Lower bounds from smaller clusters, for charges (+1, −2, −1, +2, −1) of masses (5, 5, 2, 1, 1)

Five point charges move in continuous three-dimensional space, with H = Σ pᵢ²/2mᵢ + Σᵢ<ⱼ qᵢqⱼ/rᵢⱼ and ħ = 1. Particles 1 to 5 have charges +1, −2, −1, +2, −1 and masses 5, 5, 2, 1, 1. E is the bottom of the spectrum, at zero total momentum. Labels such as 12 name groups of particles. Bound E by splitting H.

Bounds are rounded outwards (lower ones down, upper ones up). Gaps, and percentages of them, come from the printed numbers.

If H is split into pieces, E is at least the sum of their ground energies. An attraction −g/r with kinetic energy νk²/2, where the momentum k is conjugate to the separation, has the ground energy −g²/(2ν). An isolated pair has ν = 1/mᵢ + 1/mⱼ:
attracting pairs | g | ν | energy alone
12 | 2 | 0.4 | −5
13 | 1 | 0.7 | −5/7
15 | 1 | 1.2 | −5/12
24 | 4 | 1.2 | −20/3
34 | 2 | 1.5 | −4/3
45 | 2 | 2 | −1

Drop the repulsions (14, 23, 25, 35) and divide each particle's kinetic energy equally among its attractions. Rounded down, the pairs get ν₁₂ = 1/6; ν₁₃ = 0.3166; ν₁₅ = 17/30; ν₂₄ = 13/30; ν₃₄ = 7/12; ν₄₅ = 5/6, so E ≥ −½[4/(1/6) + 1/0.3166 + 1/(17/30) + 16/(13/30) + 4/(7/12) + 4/(5/6)] ≥ −38.752. Better, particle 1 gives all to 12; 2 gives all to 12; 3 gives 0.43 to 13 and 0.57 to 34; 4 gives 0.86 to 24 and 0.14 to 34; 5 gives 0.33 to 15 and 0.67 to 45. Then ν₁₂ = 0.4; ν₁₃ = 0.215; ν₁₅ = 0.33; ν₂₄ = 0.86; ν₃₄ = 0.425; ν₄₅ = 0.67, and E ≥ −½[4/0.4 + 1/0.215 + 1/0.33 + 16/0.86 + 4/0.425 + 4/0.67] ≥ −25.835.

At zero total momentum p₁ can be eliminated, and any combination Σcₙpₙ with cⱼ − cᵢ = 1 (and c₁ = 0) is conjugate to the separation of i and j. A semidefinite program picks
k₁₂ = p₂ + 0.512p₃ + 0.743p₄ + 0.524p₅, ν₁₂ = 0.367
k₁₃ = 0.163p₂ + p₃ + 0.263p₄ + 0.207p₅, ν₁₃ = 0.324
k₁₅ = 0.081p₂ + 0.101p₃ + 0.129p₄ + p₅, ν₁₅ = 0.466
k₂₄ = −0.129p₂ + 0.156p₃ + 0.871p₄ + 0.154p₅, ν₂₄ = 1.037
k₃₄ = 0.058p₂ − 0.582p₃ + 0.418p₄ + 0.046p₅, ν₃₄ = 0.731
k₄₅ = −0.03p₂ − 0.024p₃ − 0.227p₄ + 0.773p₅, ν₄₅ = 0.99
To three decimals, Σνk² is 0.399p₂² + 0.698p₃² + 1.198p₄² + 1.198p₅² + 0.399p₂·p₃ + 0.399p₂·p₄ + 0.399p₂·p₅ + 0.399p₃·p₄ + 0.399p₃·p₅ + 0.4p₄·p₅, and twice the kinetic energy is 0.4p₂² + 0.7p₃² + 1.2p₄² + 1.2p₅² + 0.4p₂·p₃ + 0.4p₂·p₄ + 0.4p₂·p₅ + 0.4p₃·p₄ + 0.4p₃·p₅ + 0.4p₄·p₅. Unrounded, the latter minus the former is positive semidefinite. So E ≥ −½[4/0.367 + 1/0.324 + 1/0.466 + 16/1.037 + 4/0.731 + 4/0.99] ≥ −20.537.

A triple can also keep part of a repulsion. Each takes a positive part of the kinetic form, which fixes its three ν (rounded here, with their shares of the isolated values; the rest of each is spent in triples that lack that pair). Its energy is at least inf (hφ)/φ for its Hamiltonian h and any φ > 0 (Barta). Here log φ is a polynomial of 255 terms in compactified distances, and Bernstein expansions verify the infimum. With optimized shares:
123: potential −0.26/r₁₂ − 0.49/r₁₃ + 0.44/r₂₃, with ν₁₂ = 0.05630 (14%), ν₁₃ = 0.18802 (27%), ν₂₃ = 0.05360 (7.7%). Its pair 13 alone would have −0.6385, and the triple is above −0.6430.
125: potential −0.12/r₁₂ − 0.33/r₁₅ + 0.3/r₂₅, with ν₁₂ = 0.02687 (6.7%), ν₁₅ = 0.19782 (16%), ν₂₅ = 0.08915 (7.4%). Its pair 15 alone would have −0.2753, and the triple is above −0.2791.
135: potential −0.51/r₁₃ − 0.67/r₁₅ + 0.66/r₃₅, with ν₁₃ = 0.2559 (37%), ν₁₅ = 0.4404 (37%), ν₃₅ = 0.3571 (24%). Its pair 15 alone would have −0.5097, and the triple is above −0.5151.
124: potential −1.62/r₁₂ − 2.04/r₂₄ + 2/r₁₄, with ν₁₂ = 0.3123 (78%), ν₂₄ = 0.4889 (41%), ν₁₄ = 0.3364 (28%). Its pair 24 alone would have −4.256, and the triple is above −4.3027.
234: potential −1.08/r₂₄ − 1.74/r₃₄ + 1.56/r₂₃, with ν₂₄ = 0.3825 (32%), ν₃₄ = 0.8760 (58%), ν₂₃ = 0.1278 (18%). Its pair 34 alone would have −1.728, and the triple is above −1.7422.
245: potential −0.88/r₂₄ − 1.68/r₄₅ + 1.7/r₂₅, with ν₂₄ = 0.3087 (26%), ν₄₅ = 1.1252 (56%), ν₂₅ = 0.2658 (22%). Its pair 45 alone would have −1.254, and the triple is above −1.2702.
345: potential −0.26/r₃₄ − 0.32/r₄₅ + 0.34/r₃₅, with ν₃₄ = 0.1425 (9.5%), ν₄₅ = 0.2159 (11%), ν₃₅ = 0.0306 (2.0%). Its pair 34 alone would have −0.2372, and the triple is above −0.2396.
No attraction goes to 134 or 145. So E ≥ −0.6430 − 0.2791 − 0.5151 − 4.3027 − 1.7422 − 1.2702 − 0.2396 ≥ −8.992.

From above, 300 correlated Gaussians give E ≤ −8.128, in ball arithmetic. Relative to that energy:
pieces | E ≥ | gap | seconds
pairs, equal shares | −38.752 | 377% | –
pairs, tuned shares | −25.835 | 218% | –
pairs, mixed momenta | −20.537 | 153% | 0.06
triples | −8.992 | 11% | 170
Thus −8.992 ≤ E ≤ −8.128, from the row for triples. Triples close 93% of the gap that pairs leave.

The rest is uncertified. The triples' own trial energies add up to −8.900, so up to about 11% of their gap comes from bounding them, and the rest from the splitting. With the repulsions dropped, the best triples would give about −20.0. In the Gaussian state the repulsion is 3.48 (14), 2.08 (23), 0.0135 (25) and 0.00674 (35), or 45% of the pairs' gap of 12.409. Each triple's mean in that state exceeds its bound. The last column is the loss, relative to |E|, of the best splitting without that triple and its copies.
triple | mean | excess, over all copies | loss without it
123 | −0.5815 | 0.0615 | 2.7%
125 | −0.2565 | 0.0226 | 0.91%
135 | −0.3591 | 0.1560 | 2.4%
124 | −4.0350 | 0.2677 | 42%
234 | −1.5383 | 0.2039 | 23%
245 | −1.1847 | 0.0855 | 15%
345 | −0.1738 | 0.0658 | 0.83%

The relaxations' optimal ⟨1/r⟩, beside the Gaussian state's:
pairs | coupling | pairs' optimum | triples' optimum | Gaussians
12 | −2 | 5.45 | 3.6 | 4.12
13 | −1 | 3.09 | 1.4 | 1.11
14 | +2 | dropped | 0.89 | 1.74
15 | −1 | 2.15 | 0.69 | 0.00674
23 | +2 | dropped | 0.76 | 1.04
24 | −4 | 3.86 | 2.2 | 2.55
25 | +2 | dropped | 0.32 | 0.00674
34 | −2 | 2.74 | 1.3 | 1.15
35 | +1 | dropped | 0.21 | 0.00674
45 | −2 | 2.02 | 0.67 | 0.00674